Li₂⁵⁺ at a bond length of 20, lowest δu state: a moment bootstrap for the energy, and which identities to add

An electron moves around two fixed nuclei on the z axis: A, of charge 3, at z = −10, and B, of charge 3, at z = 10. Its distances are a from A and b from B. E is the lowest level with angular momentum 2 about the z axis that is odd in z. In atomic units, without the constant Coulomb energy between A and B,
  H = −∇²/2 + V, with V = −3/a − 3/b.
A large variational calculation gives E ≈ −0.648971 (computed), and the continuum for this symmetry starts at 0. The task is to prove a lower bound without a basis set.

The configurations are |a − b| ≤ 20 ≤ a + b. Let c = (a² + b² − 400)/(2ab), the cosine of the angle between the directions to A and B. Also z = (a² − b²)/40. The lowest state is unique and has no nodes beyond those that its symmetry forces, so it is χ times a function of a and b that is symmetric in a and b, where χ = (x + iy)²z. As ∇²χ = 0, ∇²(χf) = χΔf, where Δf = ∇²f + 2∇χ·∇f/χ. Then
  |∇a|² = 1, |∇b|² = 1, ∇a·∇b = c, Δa = 20/(az) + 8/a, Δb = 8/b − 20/(bz).

Let ψ be the lowest state, ⟨X⟩ the mean of X with weight |ψ|², and g = ∇ ln(ψ/χ). For any function f, ⟨f(H − E)⟩ = 0, which after integrating by parts reads
  ⟨f|g|²/2 + f(V − E) − Δf/4⟩ = 0.
For any vector field Y, integrating by parts gives
  ⟨Y·g + div Y/2⟩ = 0,
where div includes the weight |χ|², so that div(h∇v) = ∇h·∇v + hΔv. Here Y and ∇f must stay bounded near the charges, have no jumps, and grow at most like a power, so that no boundary term is left. The bootstrap keeps a few of these identities, forgets that they come from a wave function, and allows any probability distribution of the configuration and of g that satisfies them. The bound is the lowest energy of any allowed distribution. An identity that this distribution already satisfies can't improve it alone. One that it violates may not either, if other distributions tie with it. To prove a bound, add the identities with multipliers, so that f and Y become sums. Completing the square in g gives
  ⟨f(V − E) − Δf/4 + div Y/2 − |Y|²/(2f)⟩ ≤ 0, provided that f ≥ 0.
So if the function in these brackets is nowhere negative with E₀ in place of E, then (E − E₀)⟨f⟩ ≥ 0, and E ≥ E₀. “Proved” means that this was verified rigorously for all configurations by Bernstein subdivision. Proved bounds are rounded down, and the gaps and their percentages come from the bounds and E as printed. Limits are for ε → 0⁺, and a vanishing probability can still add to a mean that is large there. The distributions are rounded, so they meet even the kept identities only to within about 3% of their terms.

Each round scans a list of 16 simple identities for single additions, taking each f with its matching Y. It also looks for groups, by adding all the identities up to some degree and, if they gain, dropping the least useful in turn. It sets aside additions that gain too little, are numerically doubtful, or would bring more than 6 new identities or 17 in all. Of the rest it keeps the one with the largest estimate of ln(old gap/new gap)/(n + 1), even if another has a better bound. Here n is the number of identities added, and the gap is to the computed E. Any other additions shown are picked afterwards, and only if their bounds are worse and don't nearly tie. The tests on the distributions also come afterwards, and play no part in the choice.

Start with (1) and (2):
  (1) f = 1: ⟨|g|²⟩/2 − 3⟨1/a⟩ − 3⟨1/b⟩ − E = 0.
  (2) Y = ∇a + ∇b: ⟨∇a·g⟩ + ⟨∇b·g⟩ + 10⟨1/(az)⟩ − 10⟨1/(bz)⟩ + 4⟨1/a⟩ + 4⟨1/b⟩ = 0.
With f = 1 and Y = ∇a + ∇b, E ≥ −2 is proved, which leaves a gap of 1.4 to the computed E.
The allowed distribution with the lowest energy is about this one (computed), which no wave function has:
  probability 1 at a = 1/ε + 20, b = 1/ε (far away, on the axis, on the side of B), with g = −∇a − ∇b
  probability 1.3ε at a = 20 + ε, b = ε (at B), with g = −∇a − ∇b

Round 1. Some of the candidate identities, tested on this distribution with E = −2:
  (3) f = ab: ⟨ab|g|²⟩/2 + 5⟨a/(bz)⟩ − 5⟨b/(az)⟩ − 2⟨a/b⟩ − 2⟨b/a⟩ − 3⟨a⟩ − 3⟨b⟩ − ⟨c⟩/2 − E⟨ab⟩ = 0.
    Here the left side tends to +∞.
  (4) Y = ab∇a + ab∇b: ⟨ab∇a·g⟩ + ⟨ab∇b·g⟩ − 10⟨a/z⟩ + 10⟨b/z⟩ + ⟨a(9 + c)⟩/2 + ⟨b(9 + c)⟩/2 = 0.
    Here the left side tends to −∞.
  (5) f = a² + b²: ⟨(a² + b²)|g|²⟩/2 − 9 − 3⟨a²/b⟩ − 3⟨a⟩ − 3⟨b²/a⟩ − 3⟨b⟩ − E⟨a² + b²⟩ = 0.
    Here the left side tends to +∞.
  (6) Y = a²∇a + b²∇b: ⟨a²∇a·g⟩ + ⟨b²∇b·g⟩ + 10⟨a/z⟩ − 10⟨b/z⟩ + 5⟨a⟩ + 5⟨b⟩ = 0.
    Here the left side tends to −∞.
  (7) Y = a²∇b + b²∇a: ⟨b²∇a·g⟩ + ⟨a²∇b·g⟩ − 10⟨a²/(bz)⟩ + 10⟨b²/(az)⟩ + 4⟨a²/b⟩ + 4⟨b²/a⟩ + ⟨ac⟩ + ⟨bc⟩ = 0.
    Here the left side tends to −∞.
Adding identities to those kept so far would give (computed):
  (3) and (4): E ≥ −1.821
  (5), (6) and (7): E ≥ −0.654
Keep (5), (6) and (7). Leaving one of them out would give, for example (computed):
  (5) and (6) alone: E ≥ −0.726
With f = 1 + 0.0195a² + 0.0195b² and Y = (0.8 + 0.0015a² + 0.02b²)∇a + (0.8 + 0.02a² + 0.0015b²)∇b, E ≥ −0.654 is proved, which leaves a gap of 0.0050.
The allowed distribution with the lowest energy is about this one (computed), which no wave function has:
  probability 0.9 at a = 19.76, b = 2.86 (on the side of B), with g = −0.18∇a − 0.983∇b
  probability 0.1 at a = 24, b = 4 (on the axis, on the side of B), with g = −0.16∇a − 0.984∇b

Round 2. Some of the candidate identities, tested on this distribution with E = −0.654:
  (8) f = a + b: ⟨(a + b)|g|²⟩/2 − 5⟨1/(az)⟩ + 5⟨1/(bz)⟩ − 2⟨1/a⟩ − 2⟨1/b⟩ − 6 − 3⟨a/b⟩ − 3⟨b/a⟩ − E⟨a + b⟩ = 0.
    Here the left side is 12.0 − 0.03 + 0.2 − 0.10 − 0.7 − 6.0 − 20.5 − 0.4 + 15.1 ≈ −0.4.
  (9) Y = a∇a + b∇b: ⟨a∇a·g⟩ + ⟨b∇b·g⟩ + 9 = 0.
    Here the left side is −5.74 − 2.98 + 9.00 ≈ 0.28.
  (3) as above.
    Here the left side is 31.6 + 3.5 − 0.07 − 13.6 − 0.3 − 60.6 − 8.9 − 0.04 + 39.5 ≈ −8.9.
  (4) as above.
    Here the left side is −19.5 − 60.9 − 20.3 + 3.0 + 91.9 + 13.6 ≈ 7.8.
Adding identities to those kept so far would give (computed):
  (8) and (9): E ≥ −0.6526
  (3) and (4): E ≥ −0.6529
Keep (8) and (9). Leaving one of them out would give, for example (computed):
  (8) alone: E ≥ −0.6532
  (9) alone: E ≥ −0.6533
With f = 1 − 0.042a − 0.042b + 0.001754a² + 0.001754b² and Y = (0.5406 − 0.042a + 0.00101a² + 0.00075b²)∇a + (0.5406 − 0.042b + 0.00075a² + 0.00101b²)∇b, E ≥ −0.6527 is proved, which leaves a gap of 0.0037.
The allowed distribution with the lowest energy is left out, because once rounded it would make an addition that gains look useless.

Round 3. Some of the candidate identities:
  (10) f = a³ + b³: ⟨(a³ + b³)|g|²⟩/2 − 15⟨a/z⟩ + 15⟨b/z⟩ − 15⟨a⟩/2 − 15⟨b⟩/2 − 3⟨a³/b⟩ − 3⟨a²⟩ − 3⟨b³/a⟩ − 3⟨b²⟩ − E⟨a³ + b³⟩ = 0.
  (11) Y = a³∇a + b³∇b: ⟨a³∇a·g⟩ + ⟨b³∇b·g⟩ + 10⟨a²/z⟩ − 10⟨b²/z⟩ + 11⟨a²⟩/2 + 11⟨b²⟩/2 = 0.
  (12) f = a²b + ab²: ⟨(a²b + ab²)|g|²⟩/2 + 5⟨a²/(bz)⟩ + 10⟨a/z⟩ − 5⟨b²/(az)⟩ − 10⟨b/z⟩ − 2⟨a²/b⟩ − 9⟨a⟩/2 − 2⟨b²/a⟩ − 9⟨b⟩/2 − 3⟨a²⟩ − 6⟨ab⟩ − ⟨ac⟩ − 3⟨b²⟩ − ⟨bc⟩ − E⟨a²b + ab²⟩ = 0.
  (13) Y = a²b∇b + ab²∇a: ⟨ab²∇a·g⟩ + ⟨a²b∇b·g⟩ − 10⟨a²/z⟩ + 10⟨b²/z⟩ + 9⟨a²⟩/2 + 9⟨b²⟩/2 + 2⟨abc⟩ = 0.
  (14) Y = a²b∇a + ab²∇b: ⟨a²b∇a·g⟩ + ⟨ab²∇b·g⟩ + 10⟨ab⟩ + ⟨a²c⟩/2 + ⟨b²c⟩/2 = 0.
  (15) Y = a³∇b + b³∇a: ⟨b³∇a·g⟩ + ⟨a³∇b·g⟩ − 10⟨a³/(bz)⟩ + 10⟨b³/(az)⟩ + 4⟨a³/b⟩ + 4⟨b³/a⟩ + 3⟨a²c⟩/2 + 3⟨b²c⟩/2 = 0.
  (16) Y = a∇b + b∇a: ⟨b∇a·g⟩ + ⟨a∇b·g⟩ − 10⟨a/(bz)⟩ + 10⟨b/(az)⟩ + 4⟨a/b⟩ + 4⟨b/a⟩ + ⟨c⟩ = 0.
Adding identities to those kept so far would give (computed):
  (12), (13) and (14): no gain (meaning under about 1% of what is left to gain)
  (10), (11) and (15): E ≥ −0.6508
  (3) and (4): E ≥ −0.6523
  (16): E ≥ −0.6525
Keep (10), (11) and (15). Leaving one of them out would give, for example (computed):
  (10) and (11) alone: E ≥ −0.6517
  (10) and (15) alone: E ≥ −0.6513
With f = 1 − 0.0617a − 0.0617b + 0.0025537a² + 0.0025537b² + 0.000036a³ + 0.000036b³ and Y = (0.5392 − 0.067a + 0.00341a² − 0.00053b² − 0.00005a³ + 0.00009b³)∇a + (0.5392 − 0.067b − 0.00053a² + 0.00341b² + 0.00009a³ − 0.00005b³)∇b, E ≥ −0.65083 is proved, which leaves a gap of 0.0019.
The allowed distribution with the lowest energy is about this one (computed), which no wave function has:
  probability 0.62 at a = 20.04, b = 4.31 (on the side of B), with g = −0.19∇a − 0.951∇b
  probability 0.23 at a = 21.45, b = 2.27 (on the side of B), with g = −0.16∇a − 0.971∇b
  probability 0.15 at a = 18.25, b = 1.75 (between A and B, on the side of B), with g = −0.17∇a − 0.952∇b
  probability 6.2ε³ at a = 1/ε + 20, b = 1/ε (far away, on the axis, on the side of B), with g = −0.556∇a − 0.556∇b

Round 4. Some of the candidate identities, tested on this distribution with E = −0.65083:
  (3) as above.
    Here the left side is 34.4 + 3.4 − 0.09 − 13.2 − 0.3 − 60.3 − 10.4 − 0.04 + 45.3 ≈ −1.2.
  (12) as above.
    Here the left side is 830 + 70 + 20 − 0.3 − 4 − 270 − 90 − 1 − 20 − 1210 − 420 − 2 − 40 − 0.4 + 1090 ≈ −50.
  (16) as above.
    Here the left side is −1.0 − 19.6 − 6.8 + 0.2 + 26.5 + 0.7 + 0.08 ≈ 0.08.
  (4) as above.
    Here the left side is −21.5 − 67.9 − 20.6 + 3.6 + 91.4 + 15.8 ≈ 0.8.
Adding identities to those kept so far would give (computed):
  (16): E ≥ −0.65052
  (3) and (12): E ≥ −0.65041
  (3) and (4): E ≥ −0.65060
Keep (3) and (12). Leaving one of them out would give, for example (computed):
  (3) alone: E ≥ −0.65065
  (12) alone: E ≥ −0.65072
With f = 1 − 0.0555a − 0.0555b + 0.0026974a² − 0.0017ab + 0.0026974b² + 0.000001a³ + 0.00003a²b + 0.00003ab² + 0.000001b³ and Y = (0.6477 − 0.0807a + 0.00394a² − 0.00047b² − 0.00006a³ + 0.00006b³)∇a + (0.6477 − 0.0807b − 0.00047a² + 0.00394b² + 0.00006a³ − 0.00006b³)∇b, E ≥ −0.65045 is proved, which leaves a gap of 0.0015.
One more round was tried, but did not end in a better proved bound.

With 12 identities, the gap is 0.11% of the first one, and 0.23% of the binding energy.